Casimir bounds for Mn₁₆ as a ring of 16 with third-neighbour bonds

All 16 sites are Mn³⁺ (s = 2). H = Σ J Sᵢ·Sⱼ over 32 bonds (model values, cm⁻¹):
J = 6 on 1–2, 1–16, 2–3, 3–4, 4–5, 5–6, 6–7, 7–8, 8–9, 9–10, 10–11, 11–12, 12–13, 13–14, 14–15, 15–16
J = −4 on 1–4, 1–14, 2–5, 2–15, 3–6, 3–16, 4–7, 5–8, 6–9, 7–10, 8–11, 9–12, 10–13, 11–14, 12–15, 13–16
Bound E₀, the lowest of its 1.5×10¹¹ energies, by splitting H into solvable pieces.

Bounds, including those in the coupled state's steps, are rounded outwards (lower ones down, upper ones up). Gaps, the slack and its shares come from the printed numbers.

If H is a sum of pieces, E₀ is at least the sum of their lowest eigenvalues. S(A) sums the spins on the sites A, so S(A)² = Σ s(s+1) + 2Σ Sᵢ·Sⱼ. Two such spins of sizes a and b, coupled to c (written a ⊗ b → c), have S(A)·S(B) = [c(c+1) − a(a+1) − b(b+1)]/2. Images are under the 32 symmetries generated by (2 16)(3 15)(4 14)(5 13)(6 12)(7 11)(8 10) and (1 2 3 4 5 6 7 8 9 10 11 12 13 14 15 16).

Minimizing each bond, E₀ ≥ −16×6×2×(2 + 1) − 16×4×2×2 = −832. That would need S₁·S(2,16) = −2×6 = −12, below its minimum −10.

A star is a site with some of its neighbours. A linear program shares the couplings among stars:
  3 S₁·S(2,16) ≥ −3×2×(4 + 1) = −30 [16 images]
  −4 S₁·S₄ ≥ −4×2×2 = −16 [16 images]
Pairs in several pieces get their full J: 2×3 = 6 on 1–2 (and pairs equivalent by symmetry). So E₀ ≥ −16×30 − 16×16 = −736. Bicliques such as S(1,3)·S(2,4,16) gain nothing.

S(A)², S(B)² and S(A)·S(B) commute, so mixed pieces are solvable too, bonded or not:
  −0.1 S₁·S(4,6,7,11,14) + 0.025 S(4,6,7,11,14)² is least at 2 ⊗ 4 → 6: −0.1×8 + 0.025×20 = −0.3 [32 images]
  −0.1 S(1,2,3)·S(6,7,8) + 0.05 S(1,2,3)² + 0.05 S(6,7,8)² is least at 0 ⊗ 0 → 0: −0.1×0 + 0.05×0 + 0.05×0 = 0 [16 images]
  −0.1 S₁·S(3,4,14,15) + 0.025 S(3,4,14,15)² is least at 2 ⊗ 4 → 6: −0.1×8 + 0.025×20 = −0.3 [16 images]
  0.9 S(1,2)·S(3,16) + 1.05 S(1,2)² + 0.1 S(3,16)² is least at 2 ⊗ 4 → 2: 0.9×(−10) + 1.05×6 + 0.1×20 = −0.7 [16 images]
  −0.95 S(1,2)·S(4,15) + 0.75 S(1,2)² + 0.15 S(4,15)² is least at 2 ⊗ 4 → 6: −0.95×8 + 0.75×6 + 0.15×20 = −0.1 [16 images]
  −0.9 S₁·S(4,14) + 0.225 S(4,14)² is least at 2 ⊗ 4 → 6: −0.9×8 + 0.225×20 = −2.7 [16 images]
  0.05 S₁·S₅ ≥ −0.05×2×(2 + 1) = −0.3 [16 images]
  −0.1 S₁·S₈ ≥ −0.1×2×2 = −0.4 [16 images]
  −0.2 S₁·S₉ ≥ −0.2×2×2 = −0.8; likewise S₂·S₁₀, S₃·S₁₁, S₄·S₁₂, S₅·S₁₃, S₆·S₁₄, S₇·S₁₅ and S₈·S₁₆
Pairs in several pieces get their full J: 2.1 + 1.5 + 2×0.9 + 4×0.1 + 4×0.05 = 6 on 1–2; 2×0.9 + 2×0.1 + 2×0.05 − 2×0.1 − 2×0.95 = 0 on 1–3; 0.2 + 4×0.05 − 7×0.1 − 2×0.9 − 2×0.95 = −4 on 1–4; 4×0.05 − 2×0.1 = 0 on 1–5, 1–8; 0.3 + 4×0.05 − 5×0.1 = 0 on 1–6; 0.45 + 3×0.05 − 6×0.1 = 0 on 1–7; 4×0.05 − 0.2 = 0 on 1–9 (and pairs equivalent by symmetry). Subtract the squares' s(s+1) terms, 83.2×6 = 499.2. So E₀ ≥ −32×0.3 − 16×0.3 − 16×0.7 − 16×0.1 − 16×2.7 − 16×0.3 − 16×0.4 − 8×0.8 − 499.2 = −587.2.

Any state's mean energy bounds E₀ from above. A collinear state with 2, 4, 6, 9, 12, 15 down frustrates 1–4, 1–16, 2–5, 3–6, 4–7, 7–8, 10–11, 13–14 and gives −12×24 − 12×16 + 4×16 + 4×24 = −320. In a coupled state Sᵢ acts as gᵢS(A) (projection theorem), with g = 1 at first. Joining A to B adds the energy K times the product S(A)·S(B), where K = Σ J gᵢgⱼ over the bonds between them:
  Align S(1,11,14) to 6: g = 1/3, inner bonds −2×4×4 = −32.
  Align S(2,9,12,15) to 8: g = 1/4, inner bonds −3×4×4 = −48.
  Align S(3,5) to 4: g = 1/2.
  Align S(10,13,16) to 6: g = 1/3, inner bonds −2×4×4 = −32.
  S(3,5) with S₄, 4 ⊗ 2 → 2: product (6 − 20 − 6)/2 = −10, K = 2×6×(1/2) = 6, energy −60; g scales by (20 − 10)/6 = 5/3 and −2/3.
  S₆ with S₇, 2 ⊗ 2 → 1: product (2 − 6 − 6)/2 = −5, K = 6, energy −30; g scales by 1/2 and 1/2.
  S(3,4,5) with S(10,13,16), 2 ⊗ 6 → 8: product (72 − 6 − 42)/2 = 12, K = −4×(1/3)×(5/6) = −10/9, energy −40/3; g scales by (6 + 12)/72 = 1/4 and 3/4.
  S(2,9,12,15) with S(6,7), 8 ⊗ 1 → 9: product (90 − 72 − 2)/2 = 8, K = −4×(1/4)×(1/2) = −0.5, energy −4; g scales by (72 + 8)/90 = 8/9 and 1/9.
  S(2,6,7,9,12,15) with S₈, 9 ⊗ 2 → 7: product (56 − 90 − 6)/2 = −20, K = 6×(1/18) + 6×(2/9) = 5/3, energy −100/3; g scales by (90 − 20)/56 = 5/4 and −1/4.
  S(1,11,14) with S(2,6,7,8,9,12,15), 6 ⊗ 7 → 7: product (56 − 42 − 56)/2 = −21, K = 3×6×(5/18)×(1/3) − 4×(−1/4)×(1/3) = 2, energy −42; g scales by (42 − 21)/56 = 3/8 and 5/8.
  S(1,2,6,7,8,9,11,12,14,15) with S(3,4,5,10,13,16), 7 ⊗ 8 → 1: product (2 − 56 − 72)/2 = −63, K = 3763/2304, energy < −102.894.
So E₀ ≤ −2×32 − 48 − 60 − 30 − 40/3 − 4 − 100/3 − 42 − 102.894 < −397.56, with S = 1.

method | certified E₀ | relative gap to −503.08
32 bonds | ≥ −832.00 | 65%
+ 176 stars | ≥ −736.00 | 46%
+ 48 bicliques | ≥ −736.00 | 46%
152 pieces as above | ≥ −587.20 | 17%
best mixed pieces found on pairs, ≤ 6 connected sites, stars or bicliques (0.1 s) | ≥ −566.11 | 13%
SDP, ⟨O†O⟩ ≥ 0 for O linear in the spins (8 moments, <0.1 s) | ≥ −678.83 | 35%
SDP, O quadratic (284 moments, 0.6 s) | ≥ −517.03 | 2.8%
collinear | ≤ −320.00 | 36%
coupled | ≤ −397.56 | 21%
matrix-product state (80 multiplets kept, S = 0, 6 s) | ≤ −503.08 | 0

Uncertified ⟨Sᵢ·Sⱼ⟩, averaged over images, in the matrix-product state (coupled state in brackets): −3.46 (−2.71) on 1–2, 2.67 (2.15) on 1–4. The last split's slack, −503.08 + 587.2 = 84.12, divides among its pieces by how far their means in that state (from unrounded correlations) exceed their minima:
piece | mean | minimum | share with images
−0.95 S(1,2)·S(4,15) + 0.75 S(1,2)² + 0.15 S(4,15)² | 1.4 | −0.1 | 29%
0.9 S(1,2)·S(3,16) + 1.05 S(1,2)² + 0.1 S(3,16)² | 0.71 | −0.7 | 27%
−0.1 S₁·S₈ | 0.26 | −0.4 | 13%
−0.9 S₁·S(4,14) + 0.225 S(4,14)² | −2.09 | −2.7 | 12%
−0.1 S₁·S(4,6,7,11,14) + 0.025 S(4,6,7,11,14)² | −0.09 | −0.3 | 8%
−0.1 S(1,2,3)·S(6,7,8) + 0.05 S(1,2,3)² + 0.05 S(6,7,8)² | 0.41 | 0 | 8%
0.05 S₁·S₅ | −0.19 | −0.3 | 2%
−0.1 S₁·S(3,4,14,15) + 0.025 S(3,4,14,15)² | −0.21 | −0.3 | 2%
−0.2 S₁·S₉ | −0.70 | −0.8 | 1%
Rounding makes the shares total 102%.